32 particles with the Gaussian core exp(−2r²) in a periodic 3D cell

32 identical classical particles lie in a periodic cell of volume 32, which is a 2 : 2 : 1 box. They and their images interact by v(r) = exp(−2r²). Enclose e₀, the least value of the energy per particle e.

Bounds are rounded outwards (lower ones down, upper ones up). Gaps come from the printed bounds.

The edges are 4, 4, 2, and the wave exp(2πik·x) with indices (n₁ n₂ n₃) has k² = q/16, where q = n₁² + n₂² + 4n₃². Take Ewald's split v = s + w with w = v and s = 0, as this Gaussian is wide, and let a hat denote the Fourier transform. Then e = b + ½ Σ s(r) + ½ Σ m ŵ(k). The first sum is over a particle's partners and images, averaged over particles, and the second over k ≠ 0, with m = |Σ exp(2πik·x)|²/1024. The constant is b = [ŵ(0) − w(0)]/2 = 0.484351. Both sums are nonnegative, so e₀ ≥ 0.4843.

A Bravais lattice fits if its reciprocal basis has integer indices with determinant ±32. The best found are:
basis | q | first three r (partners) | ½ Σ m ŵ | e, at most
(1 4 0) (0 2 −2) (4 1 −1) | 17, 20, 21 | 1.038 (2), 1.07 (2), 1.118 (2) | 0.02587 | 0.51023
(3 −2 1) (4 2 0) (1 −4 −1) | 17, 20, 21 | 1.038 (2), 1.097 (2), 1.118 (2) | 0.025988 | 0.51034
(4 0 0) (2 4 0) (1 2 2) | 16, 20, 21 | 1 (2), 1.118 (6), 1.225 (4) | 0.02898 | 0.51334
(0 4 0) (4 −2 0) (2 0 2) | 16, 20, 20 | 1 (2), 1.118 (4), 1.146 (4) | 0.02899 | 0.51335
The best of 304 numerical descents is lower by 0.00070. A particle's nearest partners average 4 at 1.08, 2 at 1.12, 4 at 1.15 and 2 at 1.19, and its verified energy gives e₀ ≤ 0.50953.

Following Delsarte and Yudin, move a function g(x) = Σ g_k cos(2πk·x)/32 from the first sum to the second. Both stay nonnegative if g lies below s summed over images and g_k ≥ −ŵ(k), and the bound rises by [g₀ − g(0)]/2. Linear programs find g, and Taylor bounds on boxes prove the inequality. Gaps are relative to the 0.0252 between b and the upper bound. Unused waves have g_k = 0, so their ½ Σ m ŵ is dropped, which is listed for the best trial on the same scale. The relaxed (dual) optimum can give an unused wave an impossible m ≤ −0.002, and the first with k² < 5.5 is named.
q up to | waves | lower bound | gap | dropped | violated | seconds
5 | 30 | no gain | – | 100% | m(2 2 1) = −0.019 | 0.06
10 | 78 | no gain | – | 100% | m(4 3 0) = −0.0065 | 0.07
18 | 168 | no gain | – | 66% | m(3 1 2) = −0.041 | 0.09
38 | 494 | 0.50660 | 12% | under 0.1% | m(2 0 3) = −0.051 | 1.0
58 | 950 | 0.50759 | 7.7% | under 0.1% | m(4 3 3) = −0.031 | 3.8
78 | 1472 | 0.50763 | 7.5% | under 0.1% | m(8 0 2) = −0.0071 | 7.5
So 0.50763 ≤ e₀ ≤ 0.50953.

Some waves of the best certificate, with m averaged over those related by symmetry (uncertified; 0 means zero within the solvers' tolerance):
indices | number | q | k | ŵ | ŵ + g_k | m, relaxed | m, trial
(1 0 0) | 4 | 1 | 0.250 | 1.45 | 1.31 | 0 | 0
(1 1 0) | 4 | 2 | 0.354 | 1.06 | 0.948 | 0 | 0
(0 0 1) | 2 | 4 | 0.500 | 0.573 | 0.488 | 0 | 0
(2 2 1) | 8 | 12 | 0.866 | 0.0486 | 0.0221 | 0 | 0
(3 0 1) | 8 | 13 | 0.901 | 0.0357 | 0.0130 | 0 | 0
(3 2 0) | 8 | 13 | 0.901 | 0.0357 | 0.0141 | 0 | 0
(3 1 1) | 16 | 14 | 0.935 | 0.0262 | 0.00755 | 0 | 0
(0 0 2) | 2 | 16 | 1.000 | 0.0142 | 0 | 0.18 | 0.10
(4 0 0) | 4 | 16 | 1.000 | 0.0142 | 0.0011 | 0 | 0
(1 0 2) | 8 | 17 | 1.031 | 0.0104 | 0 | 0.00060 | 0
(3 2 1) | 16 | 17 | 1.031 | 0.0104 | 0.00022 | 0 | 0.086
(4 1 0) | 8 | 17 | 1.031 | 0.0104 | 0.00027 | 0 | 0
(1 1 2) | 8 | 18 | 1.061 | 0.00764 | 8.0×10⁻⁵ | 0 | 0
(3 3 0) | 4 | 18 | 1.061 | 0.00764 | 0 | 0.20 | 0
(2 0 2) | 8 | 20 | 1.118 | 0.00412 | 0 | 0.032 | 0
(4 0 1) | 8 | 20 | 1.118 | 0.00412 | 0 | 0.13 | 0.33
(4 2 0) | 8 | 20 | 1.118 | 0.00412 | 0 | 0.18 | 0.25
(2 1 2) | 16 | 21 | 1.146 | 0.00303 | 0 | 0.17 | 0.23
(4 1 1) | 16 | 21 | 1.146 | 0.00303 | 0 | 0.23 | 0
(3 3 1) | 8 | 22 | 1.173 | 0.00223 | 0 | 0.18 | 0
(5 2 1) | 16 | 33 | 1.436 | 7.48×10⁻⁵ | 0.00030 | 0 | 0.086
Over all waves, and from unrounded values, the trial's ½ Σ (ŵ + g_k) m is 34% of the gap, with 11% from (5 2 1), and its pairs' s − g is the rest.

The infinite bcc crystal has e = 0.50793. That lies within the enclosure, so no frustration is proved.